Sturmian bounds for H₈⁷⁺ as a piece of the square lattice

Nuclei 1–8, each of charge 1, are fixed in the xy plane at (0,0), (0,1), (1,0), (1,1), (1,2), (1,3), (2,1) and (3,1). An electron in ℝ³, at distances r₁, …, r₈ from them, has H = −½Δ − 1/r₁ − … − 1/r₈ in atomic units. We enclose its ground energy E.

Bounds are rounded outwards (lower ones down, upper ones up), and the ratios Mv/v up for E's lower bound and down for its upper one. Gaps and percentages of −E come from the printed bounds.

The point group C₂v makes the sites within {2,3}, {5,7} and {6,8} equivalent. The table gives the distances Rᵢⱼ, the potential of the other charges Zⱼ, and ⟨H⟩ (rounded up) in each nucleus's own 1s orbital. Distances, overlaps and matrices are shown rounded, but used unrounded.
site | to 1 | to 2 | to 3 | to 4 | to 5 | to 6 | to 7 | to 8 | Σ Zⱼ/Rᵢⱼ | 1s energy
1 | 0 | 1 | 1 | 1.41 | 2.24 | 3.16 | 2.24 | 3.16 | 4.23 | −4.05
2 | 1 | 0 | 1.41 | 1 | 1.41 | 2.24 | 2 | 3 | 4.69 | −4.40
4 | 1.41 | 1 | 1 | 0 | 1 | 2 | 1 | 2 | 5.71 | −4.96
5 | 2.24 | 1.41 | 2 | 1 | 0 | 1 | 1.41 | 2.24 | 4.81 | −4.50
6 | 3.16 | 2.24 | 3 | 2 | 1 | 0 | 2.24 | 2.83 | 3.40 | −3.55
Site 4 gives E ≤ −4.96, and merging all 8 units of charge gives E ≥ −32.

In the inner product of −½Δ + k²/2, k/rᵢ = Σₙ Pᵢₙ/n, where Pᵢₙ projects on the n² Sturmians of shell n about site i (hydrogen orbitals, all with exponent k). So H ≥ −k²/2 exactly when K = Σ ZᵢPᵢₙ/n is at most k (Birman–Schwinger). Past shell N, replacing 1/n by 1/(N+1) raises K and gives a lower bound on E, while replacing it by 0 gives an upper bound. As Σₙ Pᵢₙ = 1, either leaves a finite matrix.

For N = 1, K ≤ 4 + ½Σ ZᵢPᵢ₁, and that sum's nonzero eigenvalues are those of Mᵢⱼ = S(Rᵢⱼ)Zⱼ, with the overlap S(R) = (1+kR)e^(−kR). For a positive v, the top one lies between the least and greatest (Mv)ᵢ/vᵢ (Collatz–Wielandt). At k = 4.6, S(1) = 0.056, S(1.41) = 0.011, S(2) = 0.0010 and the rest are under 0.0005. Here are M, with its columns summed over equivalent sites, and a v:
M | 1 | 2,3 | 4 | 5,7 | 6,8 | v | Mv/v
1 | 1 | 0.113 | 0.011 | 0.001 | <0.001 | 1 | 1.136
2 | 0.056 | 1.011 | 0.056 | 0.012 | <0.001 | 1 | 1.193
4 | 0.011 | 0.113 | 1 | 0.113 | 0.002 | 2 | 1.120
5 | <0.001 | 0.012 | 0.056 | 1.011 | 0.057 | 1 | 1.194
6 | <0.001 | <0.001 | 0.001 | 0.057 | 1.000 | 1 | 1.060
So K ≤ 4 + 1.194/2 ≤ 4.6, and E ≥ −10.58.
For the upper bound, K ≥ Σ ZᵢPᵢ₁. At k = 2.15, S(1) = 0.367, S(1.41) = 0.193, S(2) = 0.072, S(2.24) = 0.047, S(2.83) = 0.016, S(3) = 0.012 and S(3.16) = 0.0087. Here are M, with its columns summed over equivalent sites, and a v:
M | 1 | 2,3 | 4 | 5,7 | 6,8 | v | Mv/v
1 | 1 | 0.734 | 0.193 | 0.095 | 0.017 | 4 | 2.310
2 | 0.367 | 1.193 | 0.367 | 0.265 | 0.059 | 5 | 2.162
4 | 0.193 | 0.734 | 1 | 0.734 | 0.144 | 6 | 2.277
5 | 0.047 | 0.265 | 0.367 | 1.193 | 0.414 | 4 | 2.329
6 | 0.009 | 0.059 | 0.072 | 0.414 | 1.016 | 2 | 2.226
So K reaches 2.162 ≥ 2.15, and E ≤ −2.31125.

More shells, with k tuned, give these bounds in interval arithmetic. Only functions invariant under C₂v are needed, as the ground state is positive.
N | functions | tail 8/(N+1) | lower | upper | gap/(−E) | time
1 | 5 | 4 | −10.5 | −2.4 | 139% | 20 ms
2 | 18 | 8/3 | −6.84 | −3.79 | 53% | 20 ms
3 | 44 | 2 | −6.10 | −4.80 | 22% | 20 ms
4 | 86 | 8/5 | −5.90 | −5.38 | 9.0% | 30 ms
6 | 236 | 8/7 | −5.829 | −5.759 | 1.2% | 70 ms
8 | 500 | 8/9 | −5.819 | −5.798 | 0.36% | 0.2 s
12 | 1498 | 8/13 | −5.8144 | −5.8088 | 0.096% | 2.0 s
13 | 1869 | 4/7 | −5.8140 | −5.8094 | 0.079% | 3.7 s
From N = 8 to 13 the gap falls like N^−3.1. The upper bound passes site 4's −4.96 by N = 4. An uncertified Ritz calculation in 380 Gaussians gives −5.8122.

A cut only misprices the weight beyond it. Here, uncertified, are the N = 13 trial state's weights ⟨Pᵢₙ⟩ in percent, the Gaussians' ⟨1/rᵢ⟩ = −∂E/∂Zᵢ, and the same derivative of the N = 2 lower bound.
site | n=1 | 2 | 3 | 4 | 5 | 6 | 7 | n>7 | ⟨1/rᵢ⟩ | at N=2
1 | 6.5 | 20.7 | 33.0 | 25.2 | 10.1 | 2.5 | 0.7 | 1.3 | 0.776 | 1.29
2 | 15.2 | 33.5 | 34.0 | 13.5 | 2.2 | 0.6 | 0.3 | 0.7 | 0.997 | 1.43
4 | 48.6 | 38.9 | 10.6 | 0.8 | 0.6 | 0.2 | 0.1 | 0.2 | 1.52 | 1.89
5 | 13.4 | 29.2 | 35.2 | 16.9 | 3.3 | 0.9 | 0.3 | 0.8 | 0.947 | 1.21
6 | 0.6 | 4.1 | 14.6 | 27.9 | 29.0 | 15.1 | 4.4 | 4.3 | 0.504 | 0.961
So ⟨−½Δ⟩ ≈ −5.812 + 0.776 + 2×0.997 + 1.52 + 2×0.947 + 2×0.504 ≈ 1.4. Cutting only some sites from 8 shells to 2 drops the lower bound from −5.819 to −6.343 for {6,8} (9.0% of −E), −5.940 for {5,7} (2.1%), −5.925 for {1} (1.8%), −5.912 for {2,3} (1.6%) and −5.826 for {4} (0.12%).

Taking one nucleus away, with the others fixed, releases its repulsion less the rise in E:
removed | N | new E | repulsion lost | net energy released
1 | 11 | [−5.1240, −5.1179] | [4.2339, 4.2340] | [3.537, 3.549]
2 | 8 | [−4.951, −4.933] | [4.6947, 4.6948] | [3.813, 3.837]
4 | 11 | [−4.5022, −4.4952] | [5.7071, 5.7072] | [4.388, 4.400]
5 | 8 | [−4.994, −4.972] | [4.8086, 4.8087] | [3.966, 3.994]
6 | 8 | [−5.335, −5.319] | [3.3975, 3.3976] | [2.902, 2.924]
Losing nucleus 4 provably releases most among these.